Positive kernels for the spin-½ chain with Heisenberg couplings 3/(4r² − 1) and short-range Ising bonds

Each site n ∈ ℤ has a spin Sₙ of length ½ (ħ = 1), and

H = Σₙ Σᵣ J(r) Sₙ·Sₙ₊ᵣ + Σₙ [0.5 SᶻₙSᶻₙ₊₁],

with J(r) = 3/(4r² − 1) for every r ≥ 1. Bound the ground-state energy per site, e, with no cut-off on the range.

Bounds are rounded outwards (lower ones down, upper ones up), and each term of a lower bound, such as the self-energy, is rounded down. Gaps and percentages come from the printed numbers.

For a block of ℓ adjacent spins with total spin T, let Q(ℓ) = T² ≥ 0. Summed over positions, it holds each pair at distance r < ℓ with weight 2(ℓ − r), and each Sₙ² with weight ℓ. Since J = 1, 1/5, 3/35, 1/21, 1/33, 3/143, … is convex, the numbers a(ℓ) = [J(ℓ − 1) − 2J(ℓ) + J(ℓ + 1)]/2 are positive: a(4) = 4/385, a(5) = 4/1001, a(6) = 4/2145, a(7) ≈ 0.000987, …. Per site, the sum of a(ℓ)Q(ℓ) over ℓ ≥ 4 is ½G(0) Sₙ² + Σᵣ G(r) Sₙ·Sₙ₊ᵣ, where G equals J for r ≥ 3 and continues inwards along a straight line, G(2) = 13/105, G(1) = 17/105 and G(0) = 1/5. G is called a positive kernel because this operator is nonnegative. Odd blocks have half-integer spin and Q ≥ 3/4, so it is even at least (3/4)[a(5) + a(7) + …] ≥ 0.0042.

Taking that operator out of H leaves J − G = 88/105 at r = 1 and 8/105 at r = 2, the short-range terms, and the self-energy −(1/10) Sₙ² = −3/40. Apart from that constant, this is the sum of the translates of

K = (44/105) (S₁·S₂ + S₂·S₃) + (8/105) S₁·S₃ + (1/4) (Sᶻ₁Sᶻ₂ + Sᶻ₂Sᶻ₃),

and so at least K's lowest level per site. The sectors of K begin at −0.4885 for total Sᶻ = ±½ (3 states) and 99/280 ≈ 0.354 for ±3/2 (1). So e ≥ −0.4885 − 0.075 + 0.0042 = −0.5593.

A matrix-product state of bond dimension 24, with blocks of over 49 spins bounded piecewise by Cauchy–Schwarz, gives e ≤ −0.496. It has ⟨Q(4)⟩ = 0.80, ⟨Q(5)⟩ = 0.96, ⟨Q(6)⟩ = 0.92, ⟨Q(7)⟩ = 1.04 and ⟨Q(12)⟩ = 1.17. Its Σ a(ℓ)[⟨Q(ℓ)⟩ − min Q(ℓ)] over 4 ≤ ℓ ≤ 49 is 0.0127, which is 20% of the gap from −0.496 down to −0.5593.

Using only blocks with ℓ ≥ 6 gives G(0), …, G(4) ≈ 0.0769, 0.0676, 0.0583, 0.04895, 0.0396, so J − G ≈ 0.9324, 0.1417, 0.0368, 0.0080. Sharing each remaining term unevenly among its copies on five spins gives

K = 0.15 S₁·S₂ + 0.3162 S₂·S₃ + 0.3162 S₃·S₄ + 0.15 S₄·S₅ + 0.05 S₁·S₃ + 0.0417 S₂·S₄ + 0.05 S₃·S₅ + 0.0184 S₁·S₄ + 0.0184 S₂·S₅ + 0.008 S₁·S₅ + 0.05 Sᶻ₁Sᶻ₂ + 0.2 Sᶻ₂Sᶻ₃ + 0.2 Sᶻ₃Sᶻ₄ + 0.05 Sᶻ₄Sᶻ₅.

The sectors of K begin at −0.4972 for total Sᶻ = ±½, −0.307 for ±3/2 and 16189/40000 ≈ 0.405 for ±5/2. So e ≥ −0.4972 − 0.0289 (self-energy) + 0.0012 (odd blocks) − 0.0001 (rounding of the couplings) = −0.525.

Below, couplings that fit in a cluster are bounded by minimizing over density matrices with equal left and right marginals. The longer ones are each set to their least value, −0.75 J(r), or absorbed in a kernel that equals J at those distances. It is the straight line, or an optimized one that may hold any squares of weighted sums of 25 adjacent spins and reweight the odd blocks. A gap is the distance to −0.496 as a fraction of |e| ≈ 0.496.

spins | ΣJ beyond the cluster | bond by bond | gap | straight line | gap | optimized | gap | its time
3 | 0.30 | −0.763 | 54% | −0.5592 | 13% | −0.558 | 13% | 0.1 s
4 | 0.21 | −0.741 | 49% | −0.559 | 13% | −0.558 | 13% | 0.2 s
5 | 0.17 | −0.644 | 30% | −0.524 | 5.6% | −0.524 | 5.6% | 0.2 s
6 | 0.14 | −0.635 | 28% | −0.524 | 5.6% | −0.524 | 5.6% | 0.3 s
7 | 0.12 | −0.596 | 20% | −0.512 | 3.2% | −0.512 | 3.2% | 0.5 s
8 | 0.10 | −0.592 | 19% | −0.512 | 3.2% | −0.512 | 3.2% | 3 s

Altogether −0.512 ≤ e ≤ −0.496. The lower bound comes from the table's optimized entry for eight spins, by a separate certificate that is not printed. On eight spins the optimized kernel leaves a gap of 0.016, 6.0 times smaller than the 0.096 from bounding far bonds one by one. The kernels there, and the uncertified means of Sₙ·Sₙ₊ᵣ, are:

r | J | straight-line G | optimized G | mean with the optimized G | in the trial state
0 | – | 0.032 | 0.032 | – | –
1 | 1.0 | 0.029 | 0.030 | −0.451 | −0.438
2 | 0.20 | 0.027 | 0.028 | 0.193 | 0.181
3 | 0.086 | 0.024 | 0.026 | −0.183 | −0.149
4 | 0.048 | 0.022 | 0.023 | 0.147 | 0.108
5 | 0.030 | 0.019 | 0.020 | −0.183 | −0.098
6 | 0.021 | 0.017 | 0.018 | 0.193 | 0.083
7 | 0.015 | 0.014 | 0.015 | −0.451 | −0.078